Ising model on the Shastry–Sutherland lattice, with J₁, J₂, J₃, J₆, J₇ and J₈

The infinite Shastry–Sutherland lattice has sites (1,−2), (−2,−1), (2,1), (−1,2), repeated with periods (6,0) and (0,6), with metric R² = x² + y². Each site has a spin σ = ±1, and H = Σ J σᵢσⱼ, counting each pair once, with couplings labelled by symmetry class.

class | R² | example | pairs per site
1 | 8 | (4,−1) to (2,1) | 1/2
2 | 10 | (2,1) to (−1,2) | 2
3 | 20 | (−2,−1) to (2,1) | 1
6 | 36 | (−4,1) to (2,1) | 2
7 | 58 | (−5,−2) to (2,1) | 2
8 | 68 | (4,−1) to (−4,1) | 1

Bound the ground-state energy per site, E₀, for (J₁, J₂, J₃, J₆, J₇, J₈) = (5, 4, 3, 2, −1, −1), (8, −6, 3, −1, 2, −1), (20, 7, 13, 1, −4, −4) and (20, −5, 11, 4, 2, −2).

With spatial averages C = ⟨σᵢσⱼ⟩, the energy per site is E = (1/2)J₁C₁ + 2J₂C₂ + J₃C₃ + 2J₆C₆ + 2J₇C₇ + J₈C₈. An inequality that holds in every state of a small cluster can be averaged over all the cluster's symmetry images. That makes it a linear constraint on these moments in any configuration, periodic or not. Below, a, b, c, … are the values on a cluster's sites, in order, and brackets give the classes of their pairs. Each step adds a constraint that the last optimum violates, and minimizes E again. The steps were picked from a wider search, with the final certificate known.

For (5, 4, 3, 2, −1, −1), E = (5/2)C₁ + 8C₂ + 3C₃ + 4C₆ − 2C₇ − C₈. Term by term, E ≥ −41/2 at the moments (C₁, C₂, C₃, C₆, C₇, C₈) = (−1, −1, −1, −1, 1, 1).
On the triangle a (1,−2), b (2,1), c (1,4) [ab, bc in class 2; ac in 6], ⟨(a+b+c)²⟩ = 3 + 4C₂ + 2C₆ ≥ 1, as the sum is odd, so L₁ = 1 + 2C₂ + C₆ ≥ 0. It was −2 at the last optimum; now linear programming gives E ≥ −25/2 at (−1, −1, −1, 1, 1, 1).
On the triangle a (2,1), b (−1,2), c (1,4) [bc in 1; ab, ac in 2], (a+b+c)² ≥ 1 gives L₂ = 1 + C₁ + 2C₂ ≥ 0. It was −2, but (−1, 0, −1, −1, 1, 1) still reaches −25/2.
On (1,−2), (−1,2), (1,4) [bc in 1; ab in 3; ac in 6], (a+b+c)² ≥ 1 gives L₃ = 1 + C₁ + C₃ + C₆ ≥ 0. It was −2; now E ≥ −10 at (0, −1/2, −1, 0, 1, 1).
On (1,−2), (2,1), (−1,2) [ab, bc in 2; ac in 3], (a+b+c)² ≥ 1 gives L₄ = 1 + 2C₂ + C₃ ≥ 0. It was −1; now E ≥ −53/6 at (−1/3, −1/3, −1/3, −1/3, 1, 1).
On (1,−2), (8,1), (1,4) [ac in 6; ab, bc in 7], (a−b+c)² ≥ 1 gives L₅ = 1 + C₆ − 2C₇ ≥ 0. It was −4/3; now E ≥ −15/2 at (−1/3, −1/3, −1/3, −1/3, 1/3, 1).
On a (−5,4), b (2,1), c (1,−2), d (−7,−4) [bc in 2; ab in 7; cd, da in 8], one of a = b, b ≠ c, c = d, d = a must fail. Their failure rates obey (1 − C₇)/2 + (1 + C₂)/2 + 2(1 − C₈)/2 ≥ 1, or L₆ = 2 + C₂ − C₇ − 2C₈ ≥ 0. It was −2/3; now E ≥ −43/6 at (−1/3, −1/3, −1/3, −1/3, 1/3, 2/3).
On a (1,−2), b (−2,−1), c (4,−1), d (−4,1), e (2,1), f (−1,2), g (1,4) [bd, ce, fg in 1; ab, ac, ae, bf, df, ef, eg in 2; af, be in 3; ad, bg, cf, cg, dg in a further class 5, with R² = 34; ag, bc, de in 6; cd in 8], ⟨(2a+b+c−d+2e+f+g)²⟩ = 13 + 4C₁ + 24C₂ + 8C₃ + 2C₆ − 2C₈ ≥ 1, so L₇ = 6 + 2C₁ + 12C₂ + 4C₃ + C₆ − C₈ ≥ 0. It was −1; now E ≥ −95/14 at (−3/7, −2/7, −1/7, −3/7, 2/7, 5/7).
On a (1,−2), b (−2,−1), c (4,−1), d (−4,1), e (2,1), f (−1,2), add these lines, whose means follow the arrows:
  bd + ce → 2C₁
  2(ab + ac + ae + bf + df + ef) → 12C₂
  2(af + be) → 4C₃
  bc + de → 2C₆
  −2cd → −2C₈
Over 2⁶ states the least sum is −6, so L₈ = 3 + C₁ + 6C₂ + 2C₃ + C₆ − C₈ ≥ 0. It was −4/7; now E ≥ −113/18 at (−5/9, −2/9, 1/9, −5/9, 2/9, 7/9).
On (−1,−4), (2,1), (1,4) [bc in 2; ab in 5; ac in 8], (b+c−a)² ≥ 1 gives 1 + C₂ − C₈ − C₅ ≥ 0. On a (1,−2), b (−4,1), c (2,1), d (−1,2), e (1,4) [de in 1; ac, bd, cd, ce in 2; ad in 3; ab, be in 5; ae, bc in 6], ⟨(a+b+c+d+e)²⟩ = 5 + 2C₁ + 8C₂ + 2C₃ + 4C₆ + 4C₅ ≥ 1, so 2 + C₁ + 4C₂ + C₃ + 2C₆ + 2C₅ ≥ 0. Adding these two with weights 2 and 1 cancels C₅ and leaves L₉ = 4 + C₁ + 6C₂ + C₃ + 2C₆ − 2C₈ ≥ 0. It was −4/9; now E ≥ −25/4 at (−1/2, −1/4, 0, −1/2, 1/4, 1/2).
The certificate is E + 25/4 = (13/16)L₁ + (3/8)L₂ + (19/16)L₃ + L₅ + (7/8)L₈ + (1/16)L₉, in which no term is negative. From above, a search of periodic cells suggests σ = −1 only where 2x + 3y ≡ 1, 2, 7, 11, 16, 17, 20, 22 mod 24 (16-site cell). Per cell 6 of 8, 20 of 32, 8 of 16, 24 of 32, 12 of 32 and 4 of 16 pairs are antiparallel, which matches the optimum, so E₀ = −25/4.
Relative to the ordering energy (a uniformly random configuration’s energy minus this one’s), 25/4, the gap went 228%, 100%, 100%, 60%, 41%, 20%, 15%, 8.6%, 0.44%, 0, and dropping one constraint reopens it to 12% (L₁), 4.0% (L₂), 36% (L₃), 23% (L₅), 5.6% (L₈) or 0.44% (L₉). For general couplings the multipliers are (6J₂ + 20J₆ + 10J₇ + 14J₈ − 3J₁ − 4J₃)/16 on L₁, (3J₁ + 2J₂ − 4J₃ − 4J₆ − 2J₇ + 2J₈)/8 on L₂, (3J₁ − 6J₂ + 4J₃ + 12J₆ + 6J₇ + 2J₈)/16 on L₃, −J₇ on L₅, (2J₂ + 4J₃ + 2J₈ − J₁ − 4J₆ − 2J₇)/8 on L₈ and (J₁ − 2J₂ − 4J₃ + 4J₆ + 2J₇ − 10J₈)/16 on L₉. Varying J₂ alone, the proof holds for 5/2 ≤ J₂ ≤ 9/2.

For (8, −6, 3, −1, 2, −1), E = 4C₁ − 12C₂ + 3C₃ − 2C₆ + 4C₇ − C₈. With L₁ to L₉, E ≥ −26 at (−1, 1, −1, 1, −1, 1).
On the sites of L₂, (b+c−a)² ≥ 1 gives L₁₀ = 1 + C₁ − 2C₂ ≥ 0. It was −2; now E ≥ −18 at (1, 1, −1, 1, −1, 1).
On (1,−2), (2,1), (8,1) [ab in 2; bc in 6; ac in 7], (a−b+c)² ≥ 1 gives L₁₁ = 1 − C₂ − C₆ + C₇ ≥ 0. It was −2; now E ≥ −14 at (1, 1, −1, −1, −1, 1).
On the sites of L₄, (a−b+c)² ≥ 1 gives L₁₂ = 1 − 2C₂ + C₃ ≥ 0. It was −2; now E ≥ −32/3 at (−1/3, 1/3, −1/3, −1/3, −1, 1).
On the sites of L₅, (a+b+c)² ≥ 1 gives L₁₃ = 1 + C₆ + 2C₇ ≥ 0. It was −4/3; now E ≥ −52/5 at (−3/5, 1/5, −3/5, 1/5, −3/5, 1).
On (4,−1), (−4,1), (2,1) [ac in 1; bc in 6; ab in 8], (a−b+c)² ≥ 1 gives L₁₄ = 1 + C₁ − C₆ − C₈ ≥ 0. It was −4/5; now E ≥ −48/5 at (−3/5, 1/5, −3/5, 1/5, −3/5, 1/5).
On a (1,−2), b (−2,−1), c (2,1), d (−1,2), e (5,2), f (−2,5), add:
  ce − (ab + ac + bd + cd) → −3C₂
  ad + bc → 2C₃
  −de → −C₆
  af + be + ef → 3C₇
Over 2⁶ states the least sum is −3, so L₁₅ = 3 − 3C₂ + 2C₃ − C₆ + 3C₇ ≥ 0. It was −4/5; now E ≥ −9 at (0, 1/2, 0, 0, −1/2, 1).
On (−1,−4), (2,1), (1,4) [bc in 2; ab in 5; ac in 8], (a+b−c)² ≥ 1 gives 1 − C₂ − C₈ + C₅ ≥ 0. On a (1,−2), b (−2,−1), c (2,1), d (−1,2), e (1,4) [de in 1; ab, ac, bd, cd, ce in 2; ad, bc in 3; be in 5; ae in 6], ⟨(a−b−c+d+e)²⟩ = 5 + 2C₁ − 10C₂ + 4C₃ + 2C₆ − 2C₅ ≥ 1, so 2 + C₁ − 5C₂ + 2C₃ + C₆ − C₅ ≥ 0. Adding these two cancels C₅ and leaves L₁₆ = 3 + C₁ − 6C₂ + 2C₃ + C₆ − C₈ ≥ 0. It was −1; now E ≥ −26/3 at (−1/3, 1/3, −1/3, 1/3, −1/3, 1/3).
The certificate is E + 26/3 = 3L₁₀ + (1/2)L₁₁ + (2/3)L₁₄ + (7/6)L₁₅ + (1/3)L₁₆. Take σ = −1 only where y ≡ 1, 2 mod 9 (12-site cell). Per cell 4 of 6, 8 of 24, 8 of 12, 8 of 24, 16 of 24 and 4 of 12 pairs are antiparallel, which matches the optimum, so E₀ = −26/3.
Relative to the ordering energy, 26/3, the gap went 200%, 108%, 62%, 23%, 20%, 11%, 3.8%, 0, and dropping one constraint reopens it to 27% (L₁₀), 7.7% (L₁₁), 15% (L₁₄), 11% (L₁₅) or 3.8% (L₁₆). The simpler choice of σ = −1 only where y ≡ 1 mod 3 (4-site cell) has moments (−1, 0, −1, 1, 0, −1), so the certificate's nonzero term is L₁₆ = 2, and it lies (1/3)·2 = 2/3 above the lower bound.

For (20, 7, 13, 1, −4, −4), E = 10C₁ + 14C₂ + 13C₃ + 2C₆ − 8C₇ − 4C₈. With L₁ to L₁₆, E ≥ −25 at (−1, 0, −1, 1, 1, −1).
On (−2,−1), (2,1), (5,2) [bc in 2; ab in 3; ac in 7], (a+b−c)² ≥ 1 gives L₁₇ = 1 − C₂ + C₃ − C₇ ≥ 0. It was −1; now E ≥ −109/5 at (−3/5, −1/5, −3/5, 1/5, 3/5, 1/5).
On a (1,−2), b (−2,−1), c (2,1), d (−1,2), e (5,2), f (1,4), add:
  df → C₁
  ab + ac + bd + cd + cf → 5C₂
  ad + bc + ef → 3C₃
  af → C₆
  −be → −C₇
Over 2⁶ states the least sum is −3, so L₁₈ = 3 + C₁ + 5C₂ + 3C₃ + C₆ − C₇ ≥ 0. It was −4/5; now E ≥ −215/11 at (−9/11, −1/11, −5/11, 3/11, 7/11, −1/11).
On a (1,−2), b (−2,−1), c (2,1), d (−1,2), e (5,2), f (1,4), g (−2,5), k (4,5), add:
  2df → 2C₁
  ab + bd + cd + cf + ek + fk − (dg + fg) → 4C₂
  2(ad + ef) + bc + ck → 6C₃
  af + de → 2C₆
  −(ag + ak + be + eg) → −4C₇
Over 2⁸ states the least sum is −6, so L₁₉ = 3 + C₁ + 2C₂ + 3C₃ + C₆ − 2C₇ ≥ 0. It was −4/11; now E ≥ −56/3 at (−2/3, −1/6, −1/3, 0, 1/2, 1/3).
The certificate is E + 56/3 = (5/6)L₂ + (5/4)L₃ + (5/6)L₅ + 4L₁₄ + (3/2)L₁₈ + (29/12)L₁₉. Take σ = −1 only at (4,−7), (−1,−4), (7,−2), (4,−1), (10,−1), (−4,1), (2,1), (−1,2), (−5,4), (7,4), (2,7), (−1,8), with periods (6,12), (12,−12) (24-site cell). Per cell 10 of 12, 28 of 48, 16 of 24, 24 of 48, 12 of 48 and 8 of 24 pairs are antiparallel, which matches the optimum, so E₀ = −56/3.
Relative to the ordering energy, 56/3, the gap went 34%, 17%, 4.7%, 0, and dropping one constraint reopens it to 1.8% (L₂), 5.4% (L₃), 1.8% (L₅), 34% (L₁₄), 1.1% (L₁₈) or 4.7% (L₁₉). As C₆ = −(1/2)L₂ + (3/4)L₃ + (1/2)L₅ + (1/2)L₁₈ − (3/4)L₁₉, any configuration within ε of E₀ has −(3/5)ε ≤ C₆ ≤ (3/5)ε.

For (20, −5, 11, 4, 2, −2), E = 10C₁ − 10C₂ + 11C₃ + 8C₆ + 4C₇ − 2C₈. With L₁ to L₁₉, E ≥ −229/15 at (−3/5, 1/5, −19/45, 1/45, −23/45, 17/45).
On the sites of L₁₈, add:
  df → C₁
  −(ab + ac + bd + cd + cf) → −5C₂
  ad + bc + ef → 3C₃
  af → C₆
  be → C₇
Over 2⁶ states the least sum is −3, so L₂₀ = 3 + C₁ − 5C₂ + 3C₃ + C₆ + C₇ ≥ 0. It was −16/45; now E ≥ −371/25 at (−3/5, 1/5, −7/25, −3/25, −11/25, 13/25).
On a (1,−2), b (−2,−1), c (4,−1), d (−4,1), e (2,1), f (−1,2), g (5,2), k (1,4), l (−2,5), add:
  2(bd + fk) + ce → 5C₁
  cg + kl − (ac + ek) − 2df − 3(ab + ae + bf + ef) → −14C₂
  3(af + be) + 2gk + dl → 9C₃
  ak + bc + bl + de + fg → 5C₆
  bg + gl → 2C₇
  −cd → −C₈
  ck − ad → 0, in class 5
Over 2⁹ states the least sum is −10, so L₂₁ = 10 + 5C₁ − 14C₂ + 9C₃ + 5C₆ + 2C₇ − C₈ ≥ 0. It was −8/25; now E ≥ −44/3 at (−2/3, 1/6, −1/3, 0, −1/2, 1/3).
The certificate is E + 44/3 = (41/8)L₃ + (3/8)L₁₀ + (31/24)L₁₃ + (35/24)L₁₄ + (1/3)L₂₀ + (13/24)L₂₁. Take σ = −1 only at (2,−5), (1,−2), (7,−2), (−2,−1), (10,−1), (2,1), (8,1), (−7,2), (−1,2), (7,4), (−2,5), (−1,8), with periods (6,12), (12,−12) (24-site cell). Per cell 10 of 12, 20 of 48, 16 of 24, 24 of 48, 36 of 48 and 8 of 24 pairs are antiparallel, which matches the optimum, so E₀ = −44/3.
Relative to the ordering energy, 44/3, the gap went 4.1%, 1.2%, 0, and dropping one constraint reopens it to 26% (L₃), 1.4% (L₁₀), 13% (L₁₃), 9.5% (L₁₄), 0.23% (L₂₀) or 1.2% (L₂₁). For general couplings the multipliers are (7J₁ + 14J₂ + 8J₃ − 12J₆ + 6J₇ + 20J₈)/16 on L₃, (5J₁ − 6J₂ − 8J₃ − 4J₆ + 2J₇ + 12J₈)/16 on L₁₀, (J₁ + 2J₂ − 8J₃ + 12J₆ + 42J₇ − 4J₈)/48 on L₁₃, (5J₁ + 10J₂ + 8J₃ − 36J₆ + 18J₇ − 20J₈)/48 on L₁₄, (J₁ + 2J₂ + 4J₃ − 12J₆ + 6J₇ + 8J₈)/6 on L₂₀ and (36J₆ − 5J₁ − 10J₂ − 8J₃ − 18J₇ − 28J₈)/48 on L₂₁. Varying J₈ alone, the proof holds for −9/4 ≤ J₈ ≤ −15/14.

The searches whose results were kept took 0.8 s.